Bosons with three-body repulsion on the chain with third neighbours at filling 1/2

Each site of the infinite chain with third neighbours (short bonds join i to i + 1, and long bonds i to i + 3) holds any number of bosons, n = b†b. A site has 2 short bonds and 2 long bonds.
H = −Σ_short K_ij − ½ Σ_long K_ij + Σ u_i, with K_ij = b_i†b_j + h.c. and u = (3/2)n(n − 1) + 4n(n − 1)(n − 2).
Bound e, the lowest energy per site at mean density ⟨n⟩ = 1/2.

Bounds and percentage ranges are rounded outwards (lower ends down, upper ends up). Gaps and other percentages come from the printed numbers.

Anderson's bound writes H as a sum of overlapping cluster Hamiltonians h, each at least its lowest level. A chemical potential handles the density: replacing u by v = u + 2n shifts e by 1. Each h conserves N = Σ n, so small N can be diagonalized (levels at or near the minimum are rounded down, to certified floors). For the tail of large N, h is bounded by a sum of one-site floors, since ±K_ij ≤ n_i + n_j.
A short bond has h = −K₁₂ + (1/3)(v₁ + v₂). On |1, 1⟩, |2, 0⟩ (symmetrized) it is [4/3, −2; −2, 7/3]. For N = 0…2 the lowest levels are 0, −0.3334, −0.228. For whole n the floor is (4/3)n³ − 3.5n² + (11/6)n ≥ 0.7n − 16/15 on each end, so h ≥ 0.7N − 32/15, which is at least −0.0334 from N = 3 on.
A long bond has 1/2 times the h of a short bond.
So e ≥ −1 − 0.3334 − 0.1667 ≥ −1.501.

For the star of bonds around a site, let h be 0.55u + 1.01n at the centre, plus the mean of 0.29u + 0.69n − K over its 2 short neighbours, plus the mean of 0.16u + 0.31n − 0.5K over its 2 long neighbours. For N = 0…5 the lowest levels are 0, −0.217, −0.3121, −0.311, −0.219, −0.023, and none is below 0.304 from there to N = 8. For whole n the floor is 2.2n³ − 5.775n² + 3.085n ≥ 0.3n − 0.79 on the centre, 0.58n³ − 1.5225n² + 0.7875n ≥ 0.3n − 0.475 on each of 2 tips and 0.32n³ − 0.84n² + 0.425n ≥ 0.3n − 0.55 on each of 2 tips, so h ≥ 0.3N − 2.84, which is at least −0.14 from N = 9 on. The stars add up to H with u replaced by u + 2.01n, so e ≥ −1.005 − 0.3121 ≥ −1.318.

Trial states bound e from above. The best Gutzwiller product of one-site states that was found has probabilities P(0), P(1), … ≈ 0.553, 0.394, 0.052, 0.001, <0.001, … with |⟨b⟩| = 0.68. From its unrounded amplitudes, on-site energy 0.171 and hopping −1.379 give e ≤ −1.208. Products of clusters of 2 sites, holding 1/2 of the short bonds, give −1.218. Matrix-product states of bond dimension 2, 4, 8 and 12 give −1.247, −1.254, −1.255 and −1.255.

In the table, a cluster's bonds first have equal weights within a class, each with its share of its ends. Then each u, n and bond gets its own weight. The chemical potential is optimized for every entry. Sectors up to the listed N are certified one by one, on symmetric states, which hold the lowest level by Perron–Frobenius. Two 4-rings on one bond include any other bond among their sites. A double star is a bond and every bond that touches it. 'With all neighbours' adds every adjacent site, and all bonds among them. An asterisk means that the tail's floor is reached, so a higher N could do better. Gaps from the reweighted bounds to −1.255 are relative to T = 1.40, the size of the hopping energy in the matrix-product state.
clusters | sites | N ≤ | states in the largest sector | e ≥ (equal) | e ≥ (reweighted) | gap | seconds
bonds | 2, 2 | 24 | 13 | −1.501 | −1.501 | 18% | 0.2
4-rings | 4, 4 | 6 | 44 | −1.361 | −1.361 | 7.6% | 0.2
4 consecutive sites | 4 | 6 | 44 | −1.361 | −1.361 | 7.6% | 0.08
stars | 5 | 8 | 175 | −1.318 | −1.317 | 4.4% | 0.2
5 consecutive sites | 5 | 8 | 255 | −1.316 | −1.316 | 4.4% | 0.2
two 4-rings on one bond | 6, 6 | 9 | 2002 | −1.316 | −1.312 | 4.1% | 9
6 consecutive sites | 6 | 9 | 1001 | −1.313 | −1.311 | 4.0% | 0.5
7 consecutive sites | 7 | 12 | 9324 | −1.293 | −1.291 | 2.6% | 3
double stars | 8, 8 | 14 | 20726 | −1.301 | −1.291 | 2.6% | 20
8 consecutive sites | 8 | 14 | 58200 | −1.293 | −1.289 | 2.4% | 48
bonds with all neighbours | 8, 8 | 14 | 58200 | −1.293 | −1.289 | 2.4% | 160
9 consecutive sites | 9 | 13 | 101850 | −1.282 | −1.280* | 1.8% | 59

For the 9 consecutive sites, leaving the weights of n, of u or of the bonds unoptimized gives −1.281, −1.282 or −1.282. With all weights free, also making equivalent sites agree on every P(n) up to n = 4 adds nothing visible. Thus −1.280 ≤ e ≤ −1.255, and the Gutzwiller bound is too high by 3.3% to 5.2% of T.

With the hopping scaled by s, using reweighted 7 consecutive sites:
s | e ≥ | Gutzwiller e ≤ | its largest |⟨b⟩|
1/4 | −0.270 | −0.235 | 0.61
1/2 | −0.593 | −0.537 | 0.65
3/4 | −0.938 | −0.867 | 0.67
5/4 | −1.650 | −1.556 | 0.68
3/2 | −2.012 | −1.907 | 0.69
2 | −2.741 | −2.618 | 0.69
As e is concave in s, the true hopping energy at s = 1 is at least (−2.741 + 1.255)/1 = −1.486 and at most (−1.255 + 0.593)/0.5 = −1.324.